Order of two Bloch levels at k = (1/2, 1/2, 0) in a body-centred orthorhombic lattice with space group Imm2

A particle in the infinite continuum has H = −∇² + V, with

V = 0.3 C₁ − 0.3 C₂ + 0.2 C₃ − 0.2 C₄
C₁ = cos x cos y
C₂ = cos x cos z
C₃ = cos x sin z
C₄ = cos y cos z

The coordinates are the phases bᵢ·r of the conventional cell's reciprocal basis, so ∇² = ∂x² + 1.5∂y² + 2∂z², with energies in units of ħ²b₁²/2m. Reciprocal vectors G = (h, j, l) have integer entries with h + j + l even, and |G|² = h² + 1.5j² + 2l².

At Bloch vector k = (1/2, 1/2, 0), sector A is even under (x, y, z) → (−x, −y, z). Sector B is odd under (−x, −y, z). Bound their lowest levels, E_A and E_B, and Δ = E_B − E_A.

Bounds and percentage ranges are rounded outwards (lower limits down, upper ones up). Percentages and bounds on Δ come from the printed numbers.

Term by term V ≥ −(0.3×1 + 0.3×1 + 0.2×1 + 0.2×1) = −1, and subdividing the cell proves V ≥ v = −0.524.

Sector A has symmetrized waves of kinetic energy 0.625, 2.625, 2.625, …, of which 15 are needed.

function | kinetic energy t | mean square
f₁ = cos(x/2 + y/2) | 0.625 | 1/2
f₂ = cos(3x/2 − y/2) | 2.625 | 1/2
f₃ = cos(x/2 − y/2) cos z | 2.625 | 1/4
f₄ = cos(x/2 − y/2) sin z | 2.625 | 1/4
f₅ = cos(x/2 − 3y/2) | 3.625 | 1/2
f₆ = cos(3x/2 + y/2) cos z | 4.625 | 1/4
f₇ = cos(3x/2 + y/2) sin z | 4.625 | 1/4
f₈ = cos(3x/2 + 3y/2) | 5.625 | 1/2
f₉ = cos(x/2 + 3y/2) cos z | 5.625 | 1/4
f₁₀ = cos(3x/2 − 3y/2) cos z | 7.625 | 1/4
f₁₁ = cos(x/2 + y/2) cos 2z | 8.625 | 1/4
f₁₂ = cos(x/2 + y/2) sin 2z | 8.625 | 1/4
f₁₃ = cos(3x/2 − y/2) cos 2z | 10.625 | 1/4
f₁₄ = cos(3x/2 − y/2) sin 2z | 10.625 | 1/4
f₁₅ = cos(x/2 − 3y/2) cos 2z | 11.625 | 1/4

C₁f₁ = (1/4) f₁ + (1/4) f₂ + (1/4) f₅ + (1/4) f₈
C₂f₁ = (1/2) f₃ + (1/2) f₆
C₃f₁ = (1/2) f₄ + (1/2) f₇
C₄f₁ = (1/2) f₃ + (1/2) f₉
Vf₁ = 0.075 f₁ + 0.075 f₂ − 0.25 f₃ + 0.1 f₄ + 0.075 f₅ − 0.15 f₆ + 0.1 f₇ + 0.075 f₈ − 0.1 f₉
C₁f₃ = (1/4) f₃ + (1/4) f₆ + (1/4) f₉ + (1/4) f₁₀
C₂f₃ = (1/4) f₁ + (1/4) f₂ + (1/4) f₁₁ + (1/4) f₁₃
C₃f₃ = (1/4) f₁₂ + (1/4) f₁₄
C₄f₃ = (1/4) f₁ + (1/4) f₅ + (1/4) f₁₁ + (1/4) f₁₅
Vf₃ = −0.125 f₁ − 0.075 f₂ + 0.075 f₃ − 0.05 f₅ + 0.075 f₆ + 0.075 f₉ + 0.075 f₁₀ − 0.125 f₁₁ + 0.05 f₁₂ − 0.075 f₁₃ + 0.05 f₁₄ − 0.05 f₁₅

So f₁ has energy θ = 0.625 + 0.075 = 0.7, and squared couplings (after normalization) w₂ = 0.075² = 0.005625, w₃ = 0.25²/2 = 0.03125, w₄ = 0.1²/2 = 0.005, w₅ = 0.075² = 0.005625, w₆ = 0.15²/2 = 0.01125, w₇ = 0.1²/2 = 0.005, w₈ = 0.075² = 0.005625 and w₉ = 0.1²/2 = 0.005. Orthogonal to f₁ and f₃, H ≥ t + v ≥ 2.625 − 0.524 = 2.101. So E = 0.6695 is a lower bound if the Schur complement of H − E on f₁ and f₃ is nonnegative. Each other function lowers that by at most the product of its couplings over t + v − E, which leaves 1/2 × [[a, b], [b, c]], with
a = 0.0305 − 0.010625/1.4315 − 0.005625/2.4315 − 0.01625/3.4315 − 0.010625/4.4315 ≥ 0.01363
c = 1.01525 − 0.005625/1.4315 − 0.0025/2.4315 − 0.0028125/3.4315 − 0.0028125/4.4315 − 0.0028125/6.4315 − 0.0090625/7.4315 − 0.0040625/9.4315 − 0.00125/10.4315 ≥ 1.00663
|b| = |−0.125 + 0.005625/1.4315 + 0.00375/2.4315 + 0.005625/3.4315 + 0.00375/4.4315| ≤ 0.11705
As a > 0 and ac ≥ b², E_A ≥ 0.6695. From above, f₁ + u f₃ has energy (0.7 − 0.25 u + 1.35 u²)/(1 + 0.5 u²), and u = 0.12 gives E_A ≤ 0.6846.

Sector B starts at t = 0.625, 2.625, 2.625, …, of which 14 are needed.

function | t | mean square
g₁ = sin(x/2 + y/2) | 0.625 | 1/2
g₂ = sin(3x/2 − y/2) | 2.625 | 1/2
g₃ = sin(x/2 − y/2) sin z | 2.625 | 1/4
g₄ = sin(x/2 − y/2) cos z | 2.625 | 1/4
g₅ = sin(x/2 − 3y/2) | 3.625 | 1/2
g₆ = sin(3x/2 + y/2) sin z | 4.625 | 1/4
g₇ = sin(3x/2 + y/2) cos z | 4.625 | 1/4
g₈ = sin(3x/2 + 3y/2) | 5.625 | 1/2
g₉ = sin(x/2 + 3y/2) cos z | 5.625 | 1/4
g₁₀ = sin(5x/2 + y/2) | 6.625 | 1/2
g₁₁ = sin(3x/2 − 3y/2) cos z | 7.625 | 1/4
g₁₂ = sin(5x/2 − y/2) sin z | 8.625 | 1/4
g₁₃ = sin(5x/2 − y/2) cos z | 8.625 | 1/4
g₁₄ = sin(5x/2 − 3y/2) | 9.625 | 1/2

C₁g₁ = −(1/4) g₁ + (1/4) g₂ − (1/4) g₅ + (1/4) g₈
C₂g₁ = −(1/2) g₄ + (1/2) g₇
C₃g₁ = −(1/2) g₃ + (1/2) g₆
C₄g₁ = (1/2) g₄ + (1/2) g₉
Vg₁ = −0.075 g₁ + 0.075 g₂ − 0.1 g₃ + 0.05 g₄ − 0.075 g₅ + 0.1 g₆ − 0.15 g₇ + 0.075 g₈ − 0.1 g₉
C₁g₂ = (1/4) g₁ + (1/4) g₅ + (1/4) g₁₀ + (1/4) g₁₄
C₂g₂ = (1/2) g₄ + (1/2) g₁₃
C₃g₂ = (1/2) g₃ + (1/2) g₁₂
C₄g₂ = (1/2) g₇ + (1/2) g₁₁
Vg₂ = 0.075 g₁ + 0.1 g₃ − 0.15 g₄ + 0.075 g₅ − 0.1 g₇ + 0.075 g₁₀ − 0.1 g₁₁ + 0.1 g₁₂ − 0.15 g₁₃ + 0.075 g₁₄

Here θ = 0.625 − 0.075 = 0.55, and w₂ = 0.075² = 0.005625, w₃ = 0.1²/2 = 0.005, w₄ = 0.05²/2 = 0.00125, w₅ = 0.075² = 0.005625, w₆ = 0.1²/2 = 0.005, w₇ = 0.15²/2 = 0.01125, w₈ = 0.075² = 0.005625 and w₉ = 0.1²/2 = 0.005. Keeping g₁ and g₂, with E = 0.5337 below 2.625 − 0.524:
a = 0.0163 − 0.00625/1.5673 − 0.005625/2.5673 − 0.01625/3.5673 − 0.010625/4.5673 ≥ 0.00323
c = 2.0913 − 0.01625/1.5673 − 0.005625/2.5673 − 0.005/3.5673 − 0.005625/5.5673 − 0.005/6.5673 − 0.01625/7.5673 − 0.005625/8.5673 ≥ 2.07276
|b| = |0.075 + 0.00875/1.5673 + 0.005625/2.5673 − 0.0075/3.5673| ≤ 0.08068
As a > 0 and ac ≥ b², E_B ≥ 0.5337. From above, g₁ + u g₂ has energy (0.55 + 0.15 u + 2.625 u²)/(1 + u²), and u = −0.036 gives E_B ≤ 0.5473.

So far −0.1509 ≤ Δ ≤ −0.1222, which already puts B lower. Now let P project on a sector's n functions of least kinetic energy, listed above or not. Ritz's upper bound ignores the rest. Schur's lower bound keeps the couplings to them, but lowers V to −0.524 among them. Aronszajn's lowers W = V + 0.524 ≥ 0 to WP(PWP)⁻¹PW, and also bounds the second level, which Temple's inequality needs.

sector | n | Ritz (upper) | Schur | Aronszajn | Temple | (upper − best lower)/splitting | time
A | 1 | 0.700 | 0.661 | 0.663 | 0.646 | 27% | 5 ms
A | 4 | 0.6800 | 0.6718 | 0.6720 | 0.6645 | 5.8% | 5 ms
A | 10 | 0.673183 | 0.673098 | 0.673099 | 0.672845 | 0.061% | 4 ms
A | 28 | 0.6731074 | 0.6731059 | 0.6731059 | 0.6730978 | 0.0011% | 5 ms
B | 1 | 0.550 | 0.533 | 0.533 | 0.521 | 12% | 3 ms
B | 4 | 0.5439 | 0.5347 | 0.5349 | 0.5267 | 6.6% | 5 ms
B | 10 | 0.536122 | 0.536088 | 0.536089 | 0.535994 | 0.024% | 4 ms
B | 28 | 0.5360927 | 0.5360911 | 0.5360911 | 0.5360824 | 0.0012% | 7 ms

Hence −0.1370163 ≤ Δ ≤ −0.1370132, and B is lower. Among all the levels at this k (uncertified), E_A is band 2 and E_B is band 1.

First-order perturbation theory gives Δ = −0.15. Second order gives 0.7 − 0.041875/2 − 0.005625/3 − 0.01625/4 − 0.010625/5 ≈ 0.671000 for A, which is provably too low, by about 1.5% of |Δ|. For B it gives 0.55 − 0.011875/2 − 0.005625/3 − 0.01625/4 − 0.010625/5 ≈ 0.536000, which is provably too low, by 0.066% to 0.068% of |Δ|.

Against E_A ≈ 0.67310605 (from a more precise calculation), at n = 10 the Ritz value, 0.67318207, is 0.00007602 too high and the Schur bound, 0.67309864, is 0.00000741 too low. The omitted part of the state has mean kinetic energy 8.4 and mean potential 0.17 (uncertified), where the bound assumes −0.524. Giving every omitted function the least of their kinetic energies, 6.625, makes the Schur bound 0.67306670, which multiplies its error by 5.3. Using the floor −1 instead makes the Schur bound 0.67309273, which multiplies its error by 1.8.